Sums of squares for a spin-½ chain with XXZ, ZXX, XZ, ZX and Z terms

Each site n ∈ ℤ has a spin ½, with Pauli matrices Xₙ, Yₙ, Zₙ, and

H = Σₙ [−XₙXₙ₊₁Zₙ₊₂ − ZₙXₙ₊₁Xₙ₊₂ + XₙZₙ₊₁ + ZₙXₙ₊₁ − 0.75 Zₙ].

Bound the ground-state energy per site, e, by writing H as a constant plus squares.

Bounds are rounded outwards (lower ones down, upper ones up), but values after ≈ are rounded to the nearest. Gaps come from the printed numbers.

Term by term, e ≥ −4.75. Anticommuting terms do better, with a term shared among its translates where that helps: (−X₁X₂Z₃ + X₁Z₂ − 0.75Z₁)² = 2.5625 and (−0.5Z₁X₂X₃ − 0.5Z₂X₃X₄ + Z₃X₄)² = 1.5, so e ≥ −√2.5625 − √1.5 ≥ −2.826.

A square A†A has a nonnegative mean, and a Pauli string's lies in [−1, 1]. Write ≃ for equality once summed over translates.
A = 6 − 2Z₃ + 2Z₂X₃ + 2Z₃X₄ − 3Z₁X₂X₃ − Z₂X₃X₄ has A†A = 58 − 24Z₃ − 12X₄ + 24Z₂X₃ + 24Z₃X₄ − 36Z₁X₂X₃ − 12Z₂X₃X₄ ≃ 58 − 12X₁ − 24Z₁ + 48Z₁X₂ − 48Z₁X₂X₃.
B = 12 + 3X₃ − 3Z₃ + 3X₂Z₃ + 5X₃Z₄ − 2X₁X₂Z₃ − 5X₃X₄Z₅ has B†B = 225 − 12X₁ − 18X₂ + 72X₃ − 72Z₃ + 30Z₄ + 12X₁X₂ + 72X₂Z₃ + 120X₃Z₄ − 30X₄Z₅ − 48X₁X₂Z₃ − 120X₃X₄Z₅ ≃ 225 + 42X₁ − 42Z₁ + 12X₁X₂ + 162X₁Z₂ − 168X₁X₂Z₃.
C = 1 − iY₂ + X₁Z₂ has C†C = 3 − 2X₁X₂ + 2X₁Z₂.
The summand of H is then ≃ (1/48) A†A + (1/168) B†B + (1/56) C†C − 437/168 − (1/28) X₁X₂, so e ≥ −437/168 − 1/28 = −443/168 ≈ −2.6369.

Matrix-product states of bond dimension χ give e ≤ −2.419 (χ = 2), −2.4316 (χ = 4) and −2.4320 (χ = 8 to 32). From its unrounded means, the best has ⟨A†A⟩ = 4.6, ⟨B†B⟩ = 11.8 and ⟨C†C⟩ = 1.0. With their weights these contribute 0.096 + 0.070 + 0.018 = 0.184 to its excess of about 0.205 over −443/168, and the leftover strings the rest. The best product state found has −2.2394, which puts the correlation energy at about 0.1926. Gaps to −2.4320 below are fractions of that.

A semidefinite program finds the best squares built from all strings, of limited length, in a window of sites, with leftover terms of H bounded by their size:

most factors | most sites spanned | window | strings | e ≥ | gap | time
1 | 1 | 4 | 13 | −4.107 | 870% | 0.01 s
1 | 1 | 12 | 37 | −4.105 | 869% | 0.02 s
2 | 2 | 4 | 40 | −2.517 | 44% | 0.02 s
2 | 2 | 10 | 112 | −2.458 | 13% | 0.3 s
2 | 3 | 6 | 100 | −2.4400 | 4.2% | 0.2 s
3 | 3 | 4 | 112 | −2.453 | 11% | 0.1 s
3 | 3 | 6 | 208 | −2.4392 | 3.7% | 2 s
2 | 3 | 10 | 184 | −2.4343 | 1.2% | 3 s

So −2.4343 ≤ e ≤ −2.4320. The lower bound comes from the row (2, 3, 10), by a separate certificate that is not printed. The row (2, 3, 6) falls from −2.4400 to −2.443 when the squares may not use Xₙ anywhere, −2.4412 without Yₙ, −2.4412 without YₙXₙ₊₁, −2.4412 without XₙYₙ₊₁, −2.4410 without Zₙ, −2.4408 without XₙZₙ₊₁, −2.4408 without ZₙXₙ₊₁ and −2.4407 without XₙXₙ₊₁. Other strings, which it uses no more than these, were not tested.

uncertified mean | best row's optimum | trial state
XₙXₙ₊₁Zₙ₊₂ | 0.427 | 0.424
ZₙXₙ₊₁Xₙ₊₂ | 0.427 | 0.424
XₙZₙ₊₁ | −0.573 | −0.574
ZₙXₙ₊₁ | −0.573 | −0.574
Zₙ | 0.578 | 0.582
Xₙ | −0.704 | −0.707
XₙXₙ₊₁ | 0.418 | 0.422